Moment hierarchy for the mixed-field Ising antiferromagnet on the bilayer martini lattice, J = (1, 1, 1, 1), g = 4, h = 0.6

Spins 1/2 with Pauli matrices X, Y, Z sit on the infinite bilayer martini lattice. Its 2D cell has eight sites (A1 to A6, B1, B2), and B1(0,−1) is B1 shifted by (0,−1) cells. Each cell's 16 bonds form four symmetry classes:
class 1, J₁ = 1: A1–A2, A1–A4, A2–A4, A3–A5, A3–A6, A5–A6 (in a layer, making triangles)
class 2, J₂ = 1: A1–B1(0,−1), A2–B1(−1,0), A3–B2(−1,0), A4–B1, A5–B2, A6–B2(0,−1) (in a layer, making three-arm stars)
class 3, J₃ = 1: A1–A6, A2–A3, A4–A5 (rungs, making dimers)
class 4, J₄ = 1: B1–B2 (rungs, making dimers)
H = Σ J ZᵢZⱼ − h Σ Xᵢ − g Σ Zᵢ counts each bond once, with g = 4 and h = 0.6. Bound the ground-state energy per site, e.

Bounds and proved ranges are rounded outwards (lower ends down, upper ends up). Gaps and percentages come from the printed numbers.

Let z₁, z₂, z₃, z₄ be the means of ⟨ZZ⟩ over each class, x(A), x(B) those of ⟨X⟩ over each letter's sites and m(A), m(B) those of ⟨Z⟩ over each letter's sites. Then e = 0.75 z₁ + 0.75 z₂ + 0.375 z₃ + 0.125 z₄ − 0.45 x(A) − 0.15 x(B) − 3m(A) − m(B). A site's X term anticommutes with its half of its bonds plus its Z term, of norm 6 at an A site and 6 at a B site. Their squares add, so e ≥ −(3/4)√(0.6² + 6²) − (1/4)√(0.6² + 6²) ≥ −6.0300.

Any state bounds e from above. These repeat a unit along the given cell vectors, perhaps with commuting or disjoint gates on top, so that interval arithmetic can evaluate them on the infinite lattice.
optimized unit | repeated by | e ≤
24 unentangled spins | (1,1) (1,−2) | −2.2881
eight spins with 16 commuting gates exp(−iθSᶻSᶻ), one a bond, in local axes | (1,0) (0,1) | −2.3234
one 16-site cluster | (1,0) (1,−2) | −2.3256
one 16-site cluster joined by three 4-site gates | (1,0) (1,−2) | −2.3395

The matrix ⟨P†Q⟩ over any list of operators is positive semidefinite in every state. A ground state averaged over symmetries keeps its energy, so entries can be equated under translations and 12 point operations, and many vanish or coincide by spin symmetries and time reversal. Optimizing over the remaining entries, or moments, is a semidefinite program, whose dual certificate is verified in interval arithmetic. Lists are centred on A1 and B1, with 1 included, and reach is the sum of an operator's sites' distances from the centre, in bonds. For example, with A1, A2, B1(0,−1), A6 as sites 0 to 3, the matrix's real part includes
P \ Q | Z₀ | Z₁ | Z₂ | Z₃ | iY₀
Z₀ | 1 | z₁ | z₂ | z₃ | x(A)
Z₁ | z₁ | 1 | ⟨Z₁Z₂⟩ | ⟨Z₁Z₃⟩ | 0
Z₂ | z₂ | ⟨Z₁Z₂⟩ | 1 | ⟨Z₂Z₃⟩ | 0
Z₃ | z₃ | ⟨Z₁Z₃⟩ | ⟨Z₂Z₃⟩ | 1 | 0
iY₀ | x(A) | 0 | 0 | 0 | 1

rung | operators added (how many at each centre) | moments | e ≥ | relative gap to −2.3395 | seconds
1 | X, Y, Z to reach 1 (15+15); H's own bond strings to reach 1 (4+4) | 55 | −2.3710 | 1.3% | <0.1
2 | X, Y, Z to reach 3 (72+78); H's own bond strings to reach 6 (34+40) | 528 | −2.3616 | 0.94% | 0.6
3 | other Pauli strings on bonds to reach 2 (40+32) | 1290 | −2.3451 | 0.24% | 2
4 | X, Y, Z to reach 4 (132+132); H's own bond strings to reach 9 (106+109); other Pauli strings on bonds to reach 4 (128+152) | 4434 | −2.3433 | 0.16% | 44

Starting from rung 3's −2.3451, each group of operators is either dropped or extended by one shell, and the extensions' gains were used to choose rung 4:
operators | e ≥ if dropped | next reach (how many) | moments | e ≥ if extended
X, Y, Z | −2.3552 | 4 (132+132) | 1888 | −2.3449
H's own bond strings | −2.3458 | 7 (62+64) | 1654 | −2.3450
other Pauli strings on bonds | −2.3616 | 3 (120+128) | 2555 | −2.3434
Dropping other Pauli strings on bonds costs most, 0.0165 or 295% of that rung's gap. Of the extensions that were run, that of other Pauli strings on bonds gains most, 0.0017 or 30% of that rung's gap.

Rung 4 raises the −6.0300 found by hand to −2.3433, with a separate certificate that isn't printed. So −2.3433 ≤ e ≤ −2.3395, which is 0.0514 to 0.0552 below the unentangled state's −2.2881. Diagonalizing 16 sites with periods (1,0) (1,−2) gives an uncertified −2.3398. Minimizing and maximizing a mean under rung 3 and e ≤ −2.3395 bounds it too.
symmetry-averaged mean | rung 4, uncertified | best trial state | proved range
z₁ | 0.376 | 0.407 | 0.209 to 0.509
z₂ | 0.340 | 0.396 | 0.128 to 0.486
z₃ | 0.371 | 0.403 | not run
z₄ | 0.308 | 0.385 | not run
x(A) | 0.629 | 0.634 | not run
x(B) | 0.649 | 0.643 | not run
m(A) | 0.677 | 0.692 | not run
m(B) | 0.645 | 0.682 | 0.455 to 0.790
ZZ on A1–B2(0,−1) (2 steps) | 0.493 | not run | 0.387 to 0.587
ZZ on A1–A3 (2 steps) | 0.495 | not run | 0.402 to 0.587
ZZ on A1–A5(0,−1) (3 steps) | 0.441 | not run | 0.238 to 0.569
ZZ on A1–B2 (3 steps) | 0.422 | not run | not run
ZZ on A1–A3(1,0) (4 steps) | 0.467 | not run | not run

At other values of g, rung 3 and a state with commuting gates, its repeating unit and angles chosen afresh for each row, give these bounds, beside some of the rung's uncertified means:
g | e ≥ | e ≤ | relative gap | m(A) | m(B) | ZZ on A1–B2(0,−1)
1 | −1.5857 | −1.5812 | 0.28% | 0.04 | 0.01 | 0.91
2 | −1.6750 | −1.6621 | 0.78% | 0.21 | 0.02 | 0.73
3 | −1.9060 | −1.8854 | 1.1% | 0.36 | 0.10 | 0.59
5 | −3.1498 | −3.1491 | 0.022% | 0.90 | 0.90 | 0.81
6 | −4.0859 | −4.0858 | 0.0024% | 0.96 | 0.96 | 0.92
8 | −6.0446 | −6.0445 | 0.0017% | 0.99 | 0.99 | 0.98